Six spin-½ electrons on Haldane's sphere at 2l = 12 with Coulomb repulsion, total spin 0

N = 6 spin-½ electrons share the 13 orbitals of one Landau level on a sphere, a finite shell with l = 6. That is the value 2l = (5/2) N − 3 of Halperin's singlet ν = 2/5 state. With n_m the number of pairs of angular momentum 2l − m (spin triplets for odd m, singlets otherwise), and Haldane's pseudopotentials V_m as coefficients,
H = 0.9542 n₀ + 0.4868 n₁ + 0.3729 n₂ + 0.3176 n₃ + 0.2844 n₄ + 0.2622 n₅ + 0.2465 n₆ + 0.2351 n₇ + 0.2267 n₈ + 0.2206 n₉ + 0.2163 n₁₀ + 0.2136 n₁₁ + 0.2123 n₁₂.
These are the rounded values for 1/r (in units of e²/εℓ) in the n = 0 Landau level, with r the chord in magnetic lengths ℓ and radius √6. There is no neutralizing background. Bound the lowest energy E with total spin S = 0.

Bounds are rounded outwards (lower ones down, upper ones up), and the certificate's constant down. Gaps come from the printed numbers.

The 13 numbers n_m ≥ 0 sum to 15, of which S(S + 1)/2 + 3N(N − 2)/8 = 9 are triplets. Spread evenly over the pair states they give 5.832, the mean energy of all 26,026 states with S = S_z = 0. The best S = 0 vector in 3,796 occupation states (0.2 s) gives E ≤ 4.394. Gaps to the upper bound are given as shares of the 1.438 gained below that mean.

Minimizing ⟨H⟩ over mean n_m, under conditions that every state obeys, bounds E from below. The rank-k density multipole has the square G_k = 6 + 2 Σ R_k(m) n_m ≥ 0, where the 6j symbol in R_k(m) = 13(−1)^m{6 6 12−m; 6 6 k} makes it a polynomial in x = (12 − m)(13 − m)/84 − 1: R₁ = x, R₂ = (84 x² + x − 28)/55. The spin density gives G′_k = 18 + 2 (Σ_triplet − 3 Σ_singlet) R_k n_m ≥ 0.
With G₁ alone, the minimum 4.183 has n₃ = 36/17, n₄ = 6 and n₅ = 117/17, where R₁ ≈ 0.071, −0.143, −0.333 and G₁ = 0.
With G₁ and G₂ alone, the minimum 4.312 has n₃ = 7.875, n₄ = 4.125, n₁₁ = 9/8 and n₁₂ = 1.875, where R₂ ≈ −0.500, −0.481, 0.929, 1.000 and G₁ = G₂ = 0.
With G₁, …, G₃ alone, the minimum 4.314 has n₃ = 90/11, n₄ = 40/11, n₁₀ = 15/11, n₁₁ = 9/11 and n₁₂ = 1, where R₃ ≈ −0.143, 0.188, −0.597, −0.857, −1.000 and G₁ = G₂ = G₃ = 0.
With G₁, …, G₈ alone, the minimum 4.315 has n₃ ≈ 8.35, n₄ ≈ 3.37, n₁₀ ≈ 2.11, n₁₁ ≈ 0.651 and n₁₂ ≈ 0.524, where R₇ ≈ −0.389, 0.076, 0.345, −0.333, −1.000 and G₁ = G₂ = G₇ = 0.
Each row gives the bound, and the multipole that its minimum violates most (relative to its constant term), both from unrounded n_m.
conditions | E ≥ | gap | worst multipole | time
G_k, k ≤ 1 | 4.183 | 15% | G₂ = −6.6 | <1 ms
G_k, k ≤ 2 | 4.312 | 5.7% | G₇ = −4.0 | <1 ms
G_k, k ≤ 3 | 4.314 | 5.6% | G₇ = −1.4 | 1 ms
G_k, k ≤ 4 | 4.314 | 5.6% | G₇ = −1.4 | 1 ms
G_k, k ≤ 5 | 4.314 | 5.6% | G₇ = −1.4 | 1 ms
G_k, k ≤ 6 | 4.314 | 5.6% | G₇ = −1.4 | 2 ms
G_k, k ≤ 8 | 4.315 | 5.5% | all ≥ 0 | 2 ms
all G_k, G′_k | 4.315 | 5.5% | all ≥ 0 | 5 ms
Onsager's choice, subtracting the potential's own multipole expansion, gives 3.396 (gap 69%).

A rounded certificate for the full linear program subtracts
0.0821 G₁ + 0.0238 G₂ + 0.0008 G₇ − 0.0003 (triplets − 9)
from H, leaving the constant −0.64290 and pair energies ≥ 0.33050. So E ≥ 15·0.33050 − 0.64290 ≥ 4.314. The best trial state's excess of 0.080 over that sits, by unrounded values, in n₂ (36%), G₂ (25%), n₇ (13%), n₅ (7%), G₇ (6%) and n₁ (4%), with the other 9% in smaller terms. The unrounded certificate, which isn't printed, proves the stronger 4.315.

For cubic O, O†O + OO† has no three-body part, so it constrains the n_m too. Its positivity for O = a†a†a† (T1: 30 blocks up to 4×4, 50 ms) leaves the bound as it is. Adding O = a†a†a (T2: 36 blocks up to 13×13, 0.1 s) gives 4.358 (gap 2.5%). In all, 4.358 ≤ E ≤ 4.394, with the lower bound from the run with T2, whose own certificate isn't printed.

The mean n_m for m ≤ 9 at each optimum, and the structure factor from all the unrounded n_m (uncertified):
m | x | spread evenly | linear program | + T1, T2 | best trial
0 | 0.86 | 1.65 | 0 | 0.00 | 0.0003
1 | 0.57 | 2.65 | 0 | 0.00 | 0.05
2 | 0.31 | 1.38 | 0 | 2.03 | 3.51
3 | 0.07 | 2.19 | 8.35 | 5.74 | 3.40
4 | −0.14 | 1.12 | 3.37 | 1.73 | 1.40
5 | −0.33 | 1.73 | 0 | 1.36 | 1.97
6 | −0.50 | 0.86 | 0 | 0.71 | 0.54
7 | −0.64 | 1.27 | 0 | 0.28 | 1.76
8 | −0.76 | 0.59 | 0 | 0.76 | 0.32
9 | −0.86 | 0.81 | 0 | 0.78 | 1.23
G_k/6 for k = 1, …, 12, linear program: 0, 0, 0.03, 2.97, 1.14, 0.35, 0, 0.44, 1.15, 0.89, 0.96, 1.43.
+ T1, T2: 0.00, 0.07, 0.39, 2.02, 1.36, 0.90, 0.59, 0.67, 0.75, 0.96, 1.10, 0.89.
Best trial: 0.00, 0.14, 0.63, 1.38, 1.48, 1.24, 1.01, 0.94, 0.89, 0.82, 0.76, 0.69.

The same conditions, spin by spin:
S | E ≥ | E ≤
0 | 4.358 | 4.394
1 | 4.357 | 4.430
2 | 4.357 | 4.452
3 | 4.393 | 4.482
No spin is excluded for the ground state. A Zeeman term −B S_z forces S = 3 when B > 0.125.